XY chain of five spins with a staggered mode

With Pauli matrices X, Y, Z, and no cut-off on the quanta, whose energy is the unit,
H = h + a†a + gV(a + a†), g = 0.4,
h = −0.25(X₁X₂ + Y₁Y₂ + X₂X₃ + Y₂Y₃ + X₃X₄ + Y₃Y₄ + X₄X₅ + Y₄Y₅),
V = Z₁ − Z₂ + Z₃ − Z₄ + Z₅.
Enclose the lowest energy E.

Bounds are rounded outwards (lower ones down, upper ones up). Gaps come from the printed numbers.

h has the lowest level −1.366. With |A|² = A†A, dropping |a + gV|² leaves h − 0.16V² ≥ −4.262, where
V² = 5 − 2(Z₁Z₂ − Z₁Z₃ + Z₁Z₄ − Z₁Z₅ + Z₂Z₃ − Z₂Z₄ + Z₂Z₅ + Z₃Z₄ − Z₃Z₅ + Z₄Z₅).
The bound ignores the commutators
C = [h, V] = −i(X₁Y₂ − Y₁X₂ − X₂Y₃ + Y₂X₃ + X₃Y₄ − Y₃X₄ − X₄Y₅ + Y₄X₅),
D = [V, C] = 4(X₁X₂ + Y₁Y₂ + X₂X₃ + Y₂Y₃ + X₃X₄ + Y₃Y₄ + X₄X₅ + Y₄Y₅),
C†C = 8 − 2(Z₁Z₂ − X₁X₃ − Y₁Y₃ + Z₂Z₃ − X₂X₄ − Y₂Y₄ + Z₃Z₄ − X₃X₅ − Y₃Y₅ + Z₄Z₅) + 2(X₁Y₂X₃Y₄ − X₁Y₂Y₃X₄ − Y₁X₂X₃Y₄ + Y₁X₂Y₃X₄ − X₁Y₂X₄Y₅ + X₁Y₂Y₄X₅ + Y₁X₂X₄Y₅ − Y₁X₂Y₄X₅ + X₂Y₃X₄Y₅ − X₂Y₃Y₄X₅ − Y₂X₃X₄Y₅ + Y₂X₃Y₄X₅).

Eigenstates have ⟨[H, Va]⟩ = ⟨(C − V)a − gV²⟩ = 0. Adding cg times this and its adjoint turns the square into |a + g(1 − c)V − gcC|², and leaves h − g²[(1 + c²)V² − c(1 − c)D + c²C†C]. Its lowest level, a lower bound on E for any c, is at least −4.239 at c = 0.02, −4.230 at 0.03, −4.218 at 0.05, −4.218 at 0.1 and −4.263 at 0.15 (near the best of eleven values tried, 20 ms in all). For c = 0.05 the operator is
h − 0.1604V² + 0.0076D − 0.0004C†C = −0.8052 − 0.2196(X₁X₂ + Y₁Y₂ + X₂X₃ + Y₂Y₃ + X₃X₄ + Y₃Y₄ + X₄X₅ + Y₄Y₅) + 0.3216(Z₁Z₂ + Z₂Z₃ + Z₃Z₄ + Z₄Z₅) − 0.0008(X₁X₃ + Y₁Y₃ + X₂X₄ + Y₂Y₄ + X₃X₅ + Y₃Y₅) − 0.3208(Z₁Z₃ − Z₁Z₄ + Z₁Z₅ + Z₂Z₄ − Z₂Z₅ + Z₃Z₅) − 0.0008(X₁Y₂X₃Y₄ − X₁Y₂Y₃X₄ − Y₁X₂X₃Y₄ + Y₁X₂Y₃X₄ − X₁Y₂X₄Y₅ + X₁Y₂Y₄X₅ + Y₁X₂X₄Y₅ − Y₁X₂Y₄X₅ + X₂Y₃X₄Y₅ − X₂Y₃Y₄X₅ − Y₂X₃X₄Y₅ + Y₂X₃Y₄X₅).

The adiabatic bound works with the coordinate q = (a + a†)/2 instead. The zero-point energy of an oscillator of frequency κ gives a†a ≥ (1 − κ²)q² − (1 − κ)/2, and what is left can be minimized at each q. The lowest level of h + 0.8qV is concave in q, so it lies above its chords, and its slope is at most 4 in size. At q = 0, ±0.4, …, ±2.4 it is at least −1.367, −2.21, −3.56, −5.051, −6.591, −8.154, −9.729. With κ = 0.05 the worst piece is −0.339 − 3.9075q + 0.9975q² − 0.475, at q ≈ 1.959, so E ≥ −4.641. A finer and wider grid gives −4.641 at κ = 0.05, and a coherent state at q = 2 gives E ≤ −4.153.

Ritz gives −2.127 with 1 quantum, −2.804 with 2, −3.609 with 4, −4.112 with 8 and −4.1650425 with 16. From below, E ≥ x if every 32×32 pivot Fₙ = h + n − x − (n + 1)g²VFₙ₊₁⁻¹V is positive, where a completed square shows Fₙ ≥ n/2 for large n. With that and Ritz at 33 quanta, E is in [−4.1650506, −4.1650505] (90 ms). Relative to the shift from h's level (≈ 2.80) the gaps are 3.5% (square), 1.9% (commutator) and 17% (adiabatic).

uncertified means | h | V² | D | C†C
lowest level at c = 0 | −0.52 | 23.38 | 8.34 | 14.68
at c = 0.05 | −0.46 | 23.75 | 7.31 | 14.99
Ritz state, with ⟨a†a⟩ ≈ 3.8 | −0.33 | 24.31 | 5.25 | 16.00

As g varies, with the lower bounds on the left:
g | square | commutator (c) | adiabatic (κ) | E | coherent state
0.1 | −1.462 | −1.437 (0.25) | −1.544 (0.75) | [−1.416, −1.415] | −1.379
0.2 | −1.823 | −1.741 (0.2) | −1.978 (0.35) | [−1.663, −1.662] | −1.572
0.3 | −2.705 | −2.630 (0.1) | −2.994 (0.1) | [−2.552, −2.551] | −2.522
0.4 | −4.262 | −4.218 (0.05) | −4.641 (0.05) | [−4.166, −4.165] | −4.153
0.6 | −9.116 | −9.094 (0.03) | −9.567 (0.05) | [−9.072, −9.071] | −9.069
0.8 | −16.066 | −16.053 (0.02) | −16.540 (0) | [−16.040, −16.039] | −16.039